A sum of squares for a cluster–Ising model on a graph of eight sites and ten bonds

Each site has a spin ½ with Pauli matrices X, Y, Z, and a string is a product of these. Enclose the lowest eigenvalue E₀ of
  (a) H = −X₁Z₂ − Z₁X₂Z₃Z₄ − Z₂X₃Z₄Z₅ − Z₂Z₃X₄Z₆ − Z₃X₅Z₆Z₇ − Z₄Z₅X₆Z₇ − Z₅Z₆X₇Z₈ − Z₇X₈ − Z₁Z₂ − 2Z₂Z₃ − 2Z₂Z₄ − 3Z₃Z₄ − Z₃Z₅ − Z₄Z₆ − 3Z₅Z₆ − 2Z₅Z₇ − 2Z₆Z₇ − Z₇Z₈
  (b) H = −2X₁Z₂ − 2Z₁X₂Z₃Z₄ − 2Z₂X₃Z₄Z₅ − 2Z₂Z₃X₄Z₆ − 2Z₃X₅Z₆Z₇ − 2Z₄Z₅X₆Z₇ − 2Z₅Z₆X₇Z₈ − 2Z₇X₈ + 2Y₁Y₂ + 2Y₂Y₃ + 2Y₂Y₄ + 2Y₃Y₄ − 3Y₃Y₅ − 3Y₄Y₆ + 2Y₅Y₆ + 2Y₅Y₇ + 2Y₆Y₇ + 2Y₇Y₈

Bounds are rounded outwards (lower ones down, upper ones up). Unless stated otherwise, percentages come from the rounded numbers as printed.

(a) Giving each term its own lowest eigenvalue, E₀ ≥ −26. The aim is to write the energy as a constant plus squares A†A, whose means cannot be negative. H is unchanged by the site permutations (3 4)(5 6) and (1 8)(2 7)(3 5)(4 6). Average the ground state over the group that these generate, and write ≃ between operators that then have equal means. Then H ≃ −2X₁Z₂ − 2Z₁X₂Z₃Z₄ − 4Z₂X₃Z₄Z₅ − 2Z₁Z₂ − 8Z₂Z₃ − 6Z₃Z₄ − 2Z₃Z₅. In A†A, two strings with real coefficients leave a cross term only if they commute, and a relative factor i reverses that. Take
  A₁ = 3Z₂Z₃ − 2X₁Z₃ − 2Z₁Z₃
    A₁² = 17 − 12X₁Z₂ − 12Z₁Z₂
  A₂ = 8 − 8Z₅Z₇ + iZ₃Y₅Z₆ + 2iZ₆Y₇Z₈
    A₂†A₂ = 133 − 128Z₅Z₇ − 16Z₃X₅Z₆Z₇ − 32Z₅Z₆X₇Z₈ + 4Z₃Y₅Y₇Z₈ ≃ 133 − 128Z₂Z₃ − 16Z₂X₃Z₄Z₅ − 32Z₁X₂Z₃Z₄ + 4Z₁Y₂Y₃Z₅
  A₃ = 8 − 9Z₅Z₆ + 2iZ₃Y₅Z₇ + 2iZ₄Y₆Z₇
    A₃†A₃ = 153 − 144Z₅Z₆ − 36Z₃X₅Z₆Z₇ − 36Z₄Z₅X₆Z₇ + 8Z₃Z₄Y₅Y₆ ≃ 153 − 144Z₃Z₄ − 72Z₂X₃Z₄Z₅ + 8Y₃Y₄Z₅Z₆
  A₄ = 4X₅ + 4iZ₃Y₅ − iZ₄Y₆ − iY₇Z₈
    A₄†A₄ = 34 − 32Z₃Z₅ − 8Z₃Z₄Y₅Y₆ − 8Z₃Y₅Y₇Z₈ + 2Z₄Y₆Y₇Z₈ ≃ 34 − 32Z₃Z₅ − 8Y₃Y₄Z₅Z₆ − 6Z₁Y₂Y₃Z₅
Let W = 8A₁² + 3A₂†A₂ + 2A₃†A₃ + 2A₄†A₄, and compare it with the energy term by term:
operator | coefficient in W | in 48H
X₁Z₂ | 8·(−12) = −96 | −96
Z₁X₂Z₃Z₄ | 3·(−32) = −96 | −96
Z₂X₃Z₄Z₅ | 3·(−16) + 2·(−72) = −192 | −192
Z₁Z₂ | 8·(−12) = −96 | −96
Z₂Z₃ | 3·(−128) = −384 | −384
Z₃Z₄ | 2·(−144) = −288 | −288
Z₃Z₅ | 2·(−32) = −64 | −96
Z₁Y₂Y₃Z₅ | 3·4 + 2·(−6) = 0 | 0
Y₃Y₄Z₅Z₆ | 2·8 + 2·(−8) = 0 | 0
1 | 8·17 + 3·133 + 2·153 + 2·34 = 909 | 0
So 48H ≃ W − 909 − 32Z₃Z₅. As ⟨W⟩ ≥ 0 and no string's mean exceeds 1 in size, E₀ ≥ (−909 − 32)/48 = −941/48 ≥ −19.6042.

For an upper bound, take these blocks side by side (unnormalized, with Z = 1 on ↑):
  7|↑↑⟩ + |↑↓⟩ + 3|↓↑⟩ on sites 1 and 2, with ⟨Z₂⟩ = 57/59, ⟨X₁Z₂⟩ = 42/59, ⟨Z₁X₂⟩ = 14/59, ⟨Z₁Z₂⟩ = 39/59
  |↑↑⟩ on sites 3 and 4, with ⟨Z₃⟩ = ⟨Z₄⟩ = ⟨Z₃Z₄⟩ = 1, ⟨X₃Z₄⟩ = ⟨Z₃X₄⟩ = 0
  |↑↑⟩ on sites 5 and 6, with ⟨Z₅⟩ = ⟨Z₆⟩ = ⟨Z₅Z₆⟩ = 1, ⟨X₅Z₆⟩ = ⟨Z₅X₆⟩ = 0
  7|↑↑⟩ + 3|↑↓⟩ + |↓↑⟩ on sites 7 and 8, with ⟨Z₇⟩ = 57/59, ⟨X₇Z₈⟩ = 14/59, ⟨Z₇X₈⟩ = 42/59, ⟨Z₇Z₈⟩ = 39/59
A term's mean is the product of its parts' means in the blocks. This gives ⟨H⟩ = −42/59 − 14/59 − 14/59 − 42/59 − 39/59 − 2·(57/59) − 2·(57/59) − 3 − 1 − 1 − 3 − 2·(57/59) − 2·(57/59) − 39/59 = −1118/59 ≤ −18.9491.

Hence −19.6042 ≤ E₀ ≤ −18.9491, a gap of 3.5% of the trial energy's depth below the spectrum's mean (at 0). Numerically (uncertified) E₀ ≈ −19.3830, so the upper bound has 66% of the slack. Of the unrounded lower bound's slack in the ground state, in shares rounded to add up, the squares in turn hold 13%, 12%, 23%, 43%, and the leftover terms 9%.

(b) Term by term, E₀ ≥ −38. Average as before. Then H ≃ −4X₁Z₂ − 4Z₁X₂Z₃Z₄ − 8Z₂X₃Z₄Z₅ + 4Y₁Y₂ + 8Y₂Y₃ + 4Y₃Y₄ − 6Y₃Y₅. Take
  A₁ = 7 − 5X₁Z₂ + 4Y₂Y₃ + 5Y₂Y₄ + Y₃Y₄
    A₁² = 116 − 70X₁Z₂ + 66Y₂Y₃ + 78Y₂Y₄ + 54Y₃Y₄ − 10X₁Z₂Y₃Y₄ ≃ 116 − 70X₁Z₂ + 144Y₂Y₃ + 54Y₃Y₄ − 10X₁Z₂Y₃Y₄
  A₂ = 9 − 3Z₂X₃Z₄Z₅ − 4Z₂Z₃X₄Z₆ + 4Y₁Y₂ + Y₅Y₆
    A₂² = 123 − 54Z₂X₃Z₄Z₅ − 72Z₂Z₃X₄Z₆ + 72Y₁Y₂ + 18Y₅Y₆ + 24Y₃Y₄Z₅Z₆ + 8Y₁Y₂Y₅Y₆ ≃ 123 − 126Z₂X₃Z₄Z₅ + 72Y₁Y₂ + 18Y₃Y₄ + 24Y₃Y₄Z₅Z₆ + 8Y₁Y₂Y₅Y₆
  A₃ = 6 − Z₄Z₅X₆Z₇ − 4Z₅Z₆X₇Z₈ − 4Y₃Y₅
    A₃² = 69 − 12Z₄Z₅X₆Z₇ − 48Z₅Z₆X₇Z₈ − 48Y₃Y₅ + 8Z₄Y₆Y₇Z₈ ≃ 69 − 12Z₂X₃Z₄Z₅ − 48Z₁X₂Z₃Z₄ − 48Y₃Y₅ + 8Z₁Y₂Y₃Z₅
  A₄ = 3X₅ + 2iZ₁Y₂ − 4iY₃Z₅ + 2iY₄Z₆
    A₄†A₄ = 33 − 24Y₃Y₅ − 16Z₁Y₂Y₃Z₅ + 8Z₁Y₂Y₄Z₆ − 16Y₃Y₄Z₅Z₆ ≃ 33 − 24Y₃Y₅ − 8Z₁Y₂Y₃Z₅ − 16Y₃Y₄Z₅Z₆
Let W = 2A₁² + 2A₂² + 3A₃² + 3A₄†A₄:
operator | in W | in 36H
X₁Z₂ | 2·(−70) = −140 | −144
Z₁X₂Z₃Z₄ | 3·(−48) = −144 | −144
Z₂X₃Z₄Z₅ | 2·(−126) + 3·(−12) = −288 | −288
Y₁Y₂ | 2·72 = 144 | 144
Y₂Y₃ | 2·144 = 288 | 288
Y₃Y₄ | 2·54 + 2·18 = 144 | 144
Y₃Y₅ | 3·(−48) + 3·(−24) = −216 | −216
X₁Z₂Y₃Y₄ | 2·(−10) = −20 | 0
Y₃Y₄Z₅Z₆ | 2·24 + 3·(−16) = 0 | 0
Y₁Y₂Y₅Y₆ | 2·8 = 16 | 0
Z₁Y₂Y₃Z₅ | 3·8 + 3·(−8) = 0 | 0
1 | 2·116 + 2·123 + 3·69 + 3·33 = 784 | 0
So 36H ≃ W − 784 − 4X₁Z₂ + 20X₁Z₂Y₃Y₄ − 16Y₁Y₂Y₅Y₆. Thus E₀ ≥ (−784 − 4 − 20 − 16)/36 = −206/9 ≥ −22.8889.

For an upper bound, start from the state with X₁Z₂ = Z₁X₂Z₃Z₄ = Z₂X₃Z₄Z₅ = Z₂Z₃X₄Z₆ = Z₄Z₅X₆Z₇ = Z₃X₅Z₆Z₇ = Z₇X₈ = Z₅Z₆X₇Z₈ = 1. With c = cos θ and s = sin θ, U = exp(iθG/2) has U†PU = cP + i·sPG if P anticommutes with G. Apply U in turn for
  G = Y₁X₂X₃Z₄Z₅, c₁ = 21/29, s₁ = −20/29
  G = Z₄Z₅X₆X₇Y₈, c₂ = 21/29, s₂ = −20/29
  G = Y₃X₅Z₆X₇Z₈, c₃ = 4/5, s₃ = 3/5
  G = Z₂X₃X₄Z₅Y₆, c₄ = 24/25, s₄ = 7/25
Only products of the fixed strings have nonzero means in the starting state, so ⟨X₁Z₂⟩ = ⟨Z₇X₈⟩ = 1, ⟨Z₁X₂Z₃Z₄⟩ = ⟨Z₅Z₆X₇Z₈⟩ = c₃c₄ = 96/125, ⟨Z₂X₃Z₄Z₅⟩ = c₁c₄ − s₁s₂s₃s₄ = 12936/21025, ⟨Z₂Z₃X₄Z₆⟩ = c₁c₃ = 84/145, ⟨Z₃X₅Z₆Z₇⟩ = c₂c₄ = 504/725, ⟨Z₄Z₅X₆Z₇⟩ = c₂c₃ = 84/145, ⟨Y₁Y₂⟩ = ⟨Y₅Y₆⟩ = s₁c₄ + c₁s₂s₃s₄ = −15684/21025, ⟨Y₂Y₃⟩ = ⟨Y₂Y₄⟩ = ⟨Y₅Y₇⟩ = ⟨Y₆Y₇⟩ = 0, ⟨Y₃Y₄⟩ = ⟨Y₇Y₈⟩ = s₂ = −20/29, ⟨Y₃Y₅⟩ = s₃ = 3/5, ⟨Y₄Y₆⟩ = s₁s₂s₃c₄ + c₁s₄ = 10023/21025. This gives ⟨H⟩ = −2 − 2·(96/125) − 2·(12936/21025) − 2·(84/145) − 2·(504/725) − 2·(84/145) − 2·(96/125) − 2 + 2·(−15684/21025) + 2·(−20/29) − 3·(3/5) − 3·(10023/21025) + 2·(−15684/21025) + 2·(−20/29) ≤ −20.9827.

Hence −22.8889 ≤ E₀ ≤ −20.9827, a gap of 9.1% of the trial energy's depth below the spectrum's mean (at 0). Numerically E₀ ≈ −21.6060, so the lower bound has 67% of the slack. The squares hold 23%, 32%, 18%, 17%, and the leftover terms 10%.